Two-electron density-matrix bounds for singlet InH₂⁻ with In–H at 2.3 Å, (6e, 6o)

The model geometry, chosen for the singlet, is C2v, with these bond lengths in Å: each In–H 1.90. Angle: H1–In–H2 92°. From there In–H1 and In–H2 are set to 2.3 Å, the pieces moving rigidly. H is the Coulomb Hamiltonian of 6 electrons in the 6 natural orbitals of a ¹A₁ CASSCF/def2-SVP (core potential on In) solution, with 9 inner orbitals (4 a₁, 1 a₂, 2 b₁, 2 b₂) kept full. This finite model is defined by its integrals in double precision, and its lower bounds say nothing about the continuum.

Orbitals (C2v labels; main atomic weights):
1 (a₁): σ(In–H); In 5s 54%, H 1s 40%
2 (b₂): σ(In–H); H 1s 67%, In 5p 32%
3 (a₁): σ*(In–H); In 5p 43%, In 5s 35%
4 (b₁): In 5pπ
5 (a₁): σ*(In–H); In 5p 48%, H 1s 39%
6 (b₂): σ*(In–H); In 5p 62%, H 1s 33%

The determinant Φ with occupations |222000⟩ lies at −190.3014 hartree. E is H's lowest singlet eigenvalue, in millihartree (mEh) from there, and −E will be called the correlation energy. How closely does each positivity condition bound E, and what does it forbid?

Energy bounds are rounded outwards (lower ones down, upper ones up). The gaps and percentages that follow come from the printed numbers, and are rounded down where marked ≥.

⟨H⟩ is linear in the one- and two-electron density matrices (the moments), so its minimum under conditions that every state obeys is a lower bound, here certified in interval arithmetic. The minimizing moments are called the optimum. With annihilators a, occupations n = a†a and their total N, ⟨B†B⟩ ≥ 0 for any linear combination B of monomials aa (D), a†a† (Q) or a†a (G). For aaa (T1) or a†aa (T2), the three-electron terms cancel in ⟨B†B + BB†⟩ ≥ 0. The moments are spin-invariant, and obey the sum rules ⟨X(N − 6)⟩ = ⟨XS_z⟩ = 0 for X = 1 or a†a. So the 6 electrons form 6 singlet and 9 triplet pairs, as do the 6 holes. The 135 distinct moments fill blocks of these sizes.
operators | A₁ | A₂ | B₁ | B₂
D, Q, spin 0 | 10 | 2 | 3 | 6
D, Q, spin 1 | 4 | 2 | 3 | 6
G, spin 0 | 14 | 4 | 6 | 12
G, spin 1 | 14 | 4 | 6 | 12
T1, spin 1/2 | 23 | 12 | 13 | 22
T1, spin 3/2 | 4 | 6 | 4 | 6
T2, spin 1/2 | 72 | 36 | 40 | 68
T2, spin 3/2 | 27 | 18 | 17 | 28

H couples Φ by V = 51 mEh to a function with occupations |220200⟩ that lies Δ = 362 above it, so those two alone reach about Δ/2 − √(V² + Δ²/4) = −7.0. Full CI (56 ¹A₁ functions) gives a state Ψ with the leading weights |222000⟩ 0.918, |220200⟩ 0.017, |211011⟩ 0.013, |112011⟩ 0.011, |121200⟩ 0.0091, |202002⟩ 0.0075 and occupations 1.963, 1.943, 1.926, 0.059, 0.057, 0.052. Ψ proves E ≤ −54.6087 and is numerically exact, so a lower bound's gap to that is its own slack. Among cheaper upper bounds, CISD (20 functions) gives −51.9, CISDT (36 functions) gives −51.9 and CISDTQ (52 functions) gives −54.571.

In the ladder, Pauli caps each spin orbital at one electron. An eigenvalue is the least value of a condition's mean square over B with coefficients of norm 1, and the last column has those below −10⁻⁵ of the next two conditions, at each optimum.
conditions | E ≥ | gap | gap over −E | seconds | eigenvalues
D | −1307 | 1252.3913 | 2293% | 0.03 | Q −2.0, G −6.0
D+Pauli | −962 | 907.3913 | 1662% | 0.03 | Q −0.98, G −2.4
DQ | −79.2 | 24.5913 | 45% | 0.04 | G −0.099, T1 −0.057
DG | −60.84 | 6.2313 | 11% | 0.05 | Q −0.042, T1 −0.036
DQG | −56.516 | 1.9073 | 3.5% | 0.07 | T1 −0.0064, T2 −0.011
DQG+T1 | −54.906 | 0.2973 | 0.54% | 0.1 | T2 −0.00082
DQG+T2 | −54.6179 | 0.0092 | 0.017% | 0.4 | –
DQG+T1+T2 | −54.6179 | 0.0092 | 0.017% | 0.5 | –

D alone lets orbital 2 [σ(In–H)] hold 2.90 electrons, and Pauli closes 28% of the D gap.

The D+Pauli optimum violates Q, for example on orbitals 1, 2 [σ(In–H)]. Take B₁ = a†₁↑a†₁↓ and B₂ = a†₂↑a†₂↓.
rounded mean of | Ψ | D+Pauli
B₁†B₁ = (1−n₁↑)(1−n₁↓) = 1 − n₁↑ − n₁↓ + n₁↑n₁↓ | 0.006 | 0.321
B₂†B₂ = (1−n₂↑)(1−n₂↓) = 1 − n₂↑ − n₂↓ + n₂↑n₂↓ | 0.016 | 0.111
B₁†B₂ = a₁↓a₁↑a†₂↑a†₂↓ = a†₂↑a†₂↓a₁↓a₁↑ | 0.008 | −0.934
In the last column the cross term's size exceeds the Cauchy–Schwarz limit √(0.321×0.111) = 0.189. For B = B₁ + B₂, ⟨B†B⟩ = 0.321 + 0.111 − 2×0.934 = −1.436, against 0.038 in Ψ. In all, Q closes 97% of the D+Pauli gap. Imposing this 2×2 block alone gives E ≥ −922, or 4.5% of the gain from Q. All of Q on these 2 orbitals gives E ≥ −860, or 12% of that gain.

The DQ optimum violates G, for example on orbitals 5, 6 [σ*(In–H)]. Take B₁ = a†₆↑a₅↓ and B₂ = a†₅↑a₆↓.
rounded mean of | Ψ | DQ
B₁†B₁ = n₅↓(1−n₆↑) = n₅↓ − n₅↓n₆↑ | 0.015 | −0.009
B₂†B₂ = (1−n₅↑)n₆↓ = n₆↓ − n₅↑n₆↓ | 0.013 | −0.010
B₁†B₂ = a†₅↓a₆↑a†₅↑a₆↓ = −a†₅↑a†₅↓a₆↓a₆↑ | −0.013 | −0.027
The last column's −0.010 for B₂ is already impossible, and the cross term makes it worse. For B = B₁ + B₂, ⟨B†B⟩ = −0.009 − 0.010 − 2×0.027 = −0.073, against 0.002 in Ψ. In all, G closes 92% of the DQ gap. Imposing this 2×2 block alone gives E ≥ −77.0, or 9.7% of the gain from G. All of G on these 2 orbitals gives E ≥ −72.26, or 31% of that gain.

The DG optimum violates Q, for example on orbitals 2 [σ(In–H)], 3 [σ*(In–H)], 4 [In 5pπ] and 6 [σ*(In–H)]. Take B₁ = a†₄↑a†₄↓, B₂ = a†₆↑a†₆↓, B₃ = a†₃↑a†₃↓ and B₄ = a†₂↑a†₂↓.
rounded mean of | Ψ | DG
B₁†B₁ = (1−n₄↑)(1−n₄↓) = 1 − n₄↑ − n₄↓ + n₄↑n₄↓ | 0.971 | 0.965
B₂†B₂ = (1−n₆↑)(1−n₆↓) = 1 − n₆↑ − n₆↓ + n₆↑n₆↓ | 0.961 | 0.962
B₃†B₃ = (1−n₃↑)(1−n₃↓) = 1 − n₃↑ − n₃↓ + n₃↑n₃↓ | 0.024 | 0.026
B₄†B₄ = (1−n₂↑)(1−n₂↓) = 1 − n₂↑ − n₂↓ + n₂↑n₂↓ | 0.016 | 0.020
B₁†B₂ = a₄↓a₄↑a†₆↑a†₆↓ = a†₆↑a†₆↓a₄↓a₄↑ | 0.005 | 0.022
B₁†B₃ = a₄↓a₄↑a†₃↑a†₃↓ = a†₃↑a†₃↓a₄↓a₄↑ | −0.131 | −0.144
B₁†B₄ = a₄↓a₄↑a†₂↑a†₂↓ = a†₂↑a†₂↓a₄↓a₄↑ | −0.001 | −0.020
B₂†B₃ = a₆↓a₆↑a†₃↑a†₃↓ = a†₃↑a†₃↓a₆↓a₆↑ | −0.051 | −0.080
B₂†B₄ = a₆↓a₆↑a†₂↑a†₂↓ = a†₂↑a†₂↓a₆↓a₆↑ | −0.088 | −0.101
B₃†B₄ = a₃↓a₃↑a†₂↑a†₂↓ = a†₂↑a†₂↓a₃↓a₃↑ | 0.009 | −0.009
For B = B₁ + B₂ + 5B₃ + 4B₄, the last column gives ⟨B†B⟩ = 0.965 + 0.962 + 25×0.026 + 16×0.020 + 2×0.022 − 10×0.144 − 8×0.020 − 10×0.080 − 8×0.101 − 40×0.009 = −0.627, against 0.626 in Ψ. In all, Q closes 69% of the DG gap. Imposing this 4×4 block alone gives E ≥ −60.77, or 1.6% of the gain from Q. All of Q on these 4 orbitals gives E ≥ −60.73, or 2.5% of that gain.

The DQG optimum violates T1, for example on orbitals 1 [σ(In–H)], 3 [σ*(In–H)], 4 [In 5pπ] and 6 [σ*(In–H)]. Take B₁ = a₆↑a₄↑a₁↓ and B₂ = a₆↑a₄↑a₃↓ (braces are anticommutators).
rounded mean of | Ψ | DQG
{B₁†, B₁} = n₁↓n₄↑n₆↑ + (1−n₁↓)(1−n₄↑)(1−n₆↑) = 1 − n₁↓ − n₄↑ − n₆↑ + n₁↓n₄↑ + n₁↓n₆↑ + n₄↑n₆↑ | 0.0070 | 0.0091
{B₂†, B₂} = n₃↓n₄↑n₆↑ + (1−n₃↓)(1−n₄↑)(1−n₆↑) | 0.0075 | 0.0071
{B₁†, B₂} = [n₄↑n₆↑ − (1−n₄↑)(1−n₆↑)]a†₁↓a₃↓ = −(1 − n₄↑ − n₆↑)a†₁↓a₃↓ | −0.0070 | −0.0115
In the last column the cross term's size exceeds the Cauchy–Schwarz limit √(0.0091×0.0071) = 0.0080. For B = B₁ + B₂, ⟨B†B + BB†⟩ = 0.0091 + 0.0071 − 2×0.0115 = −0.0068, against 0.0005 in Ψ. In all, T1 closes 84% of the DQG gap. Imposing this 2×2 block alone gives E ≥ −56.348, or 10% of the gain from T1. All of T1 on these 4 orbitals gives E ≥ −56.141, or 23% of that gain.

The DQG optimum violates T2, for example on orbitals 1, 2 [σ(In–H)], 3 [σ*(In–H)] and 4 [In 5pπ]. Take B₁ = a†₂↓a₄↑a₃↓ and B₂ = a†₂↓a₄↑a₁↓.
rounded mean of | Ψ | DQG
{B₁†, B₁} = (1−n₂↓)n₃↓n₄↑ + n₂↓(1−n₃↓)(1−n₄↑) = n₂↓ − n₂↓n₃↓ − n₂↓n₄↑ + n₃↓n₄↑ | 0.0137 | 0.0132
{B₂†, B₂} = n₁↓(1−n₂↓)n₄↑ + (1−n₁↓)n₂↓(1−n₄↑) | 0.0117 | 0.0131
{B₁†, B₂} = [(1−n₂↓)n₄↑ − n₂↓(1−n₄↑)]a†₃↓a₁↓ = −(n₂↓ − n₄↑)a†₃↓a₁↓ | −0.0119 | −0.0153
In the last column the cross term's size exceeds the Cauchy–Schwarz limit √(0.0132×0.0131) = 0.0131. For B = B₁ + B₂, ⟨B†B + BB†⟩ = 0.0132 + 0.0131 − 2×0.0153 = −0.0043, against 0.0016 in Ψ. In all, T2 closes 99.5% of the DQG gap. Imposing this 2×2 block alone gives E ≥ −56.453, or 3.3% of the gain from T2. All of T2 on these 4 orbitals gives E ≥ −56.067, or 24% of that gain.

The DQG+T1 optimum violates T2, for example on orbitals 2 [σ(In–H)] and 4 [In 5pπ]. For B = a†₄↓a₄↑a₂↑, {B†, B} = n₂↑n₄↑(1−n₄↓) + (1−n₂↑)(1−n₄↑)n₄↓ = n₄↓ + n₂↑n₄↑ − n₂↑n₄↓ − n₄↑n₄↓ has the rounded mean 0.00000 in Ψ, but −0.00016 in that optimum. In all, T2 closes 97% of the DQG+T1 gap. Imposing this inequality alone gives E ≥ −54.900, or 2.1% of the gain from T2. All of T2 on these 2 orbitals gives E ≥ −54.900, or 2.1% of that gain.

The optima's moments, here and above, are uncertified. In this selection, n with no arrow counts both spins, and S is an orbital's spin.
rounded mean of | Ψ | DQG+T1+T2 | DQG+T1 | DQG | DQ
n₁ | 1.963 | 1.963 | 1.963 | 1.958 | 1.940
n₂ | 1.943 | 1.943 | 1.942 | 1.943 | 1.936
n₃ | 1.926 | 1.926 | 1.925 | 1.919 | 1.932
n₄ | 0.059 | 0.059 | 0.060 | 0.066 | 0.069
n₅ | 0.057 | 0.057 | 0.058 | 0.057 | 0.063
n₆ | 0.052 | 0.052 | 0.052 | 0.056 | 0.060
a†₄↑a†₄↓a₃↓a₃↑ | −0.131 | −0.131 | −0.133 | −0.138 | −0.119
a†₆↑a†₆↓a₂↓a₂↑ | −0.088 | −0.088 | −0.090 | −0.102 | −0.152
a†₅↑a†₅↓a₂↓a₂↑ | −0.085 | −0.085 | −0.085 | −0.080 | −0.108
S₅·S₆ | −0.019 | −0.019 | −0.018 | −0.013 | −0.021
S₂·S₃ | −0.010 | −0.010 | −0.010 | −0.010 | −0.013

So −54.6179 ≤ E ≤ −54.6087. CISD provably holds at least 51.9/56.516 ≥ 91.8% of the correlation energy by DQG, and 51.9/54.6179 ≥ 95.0% by DQG+T1+T2.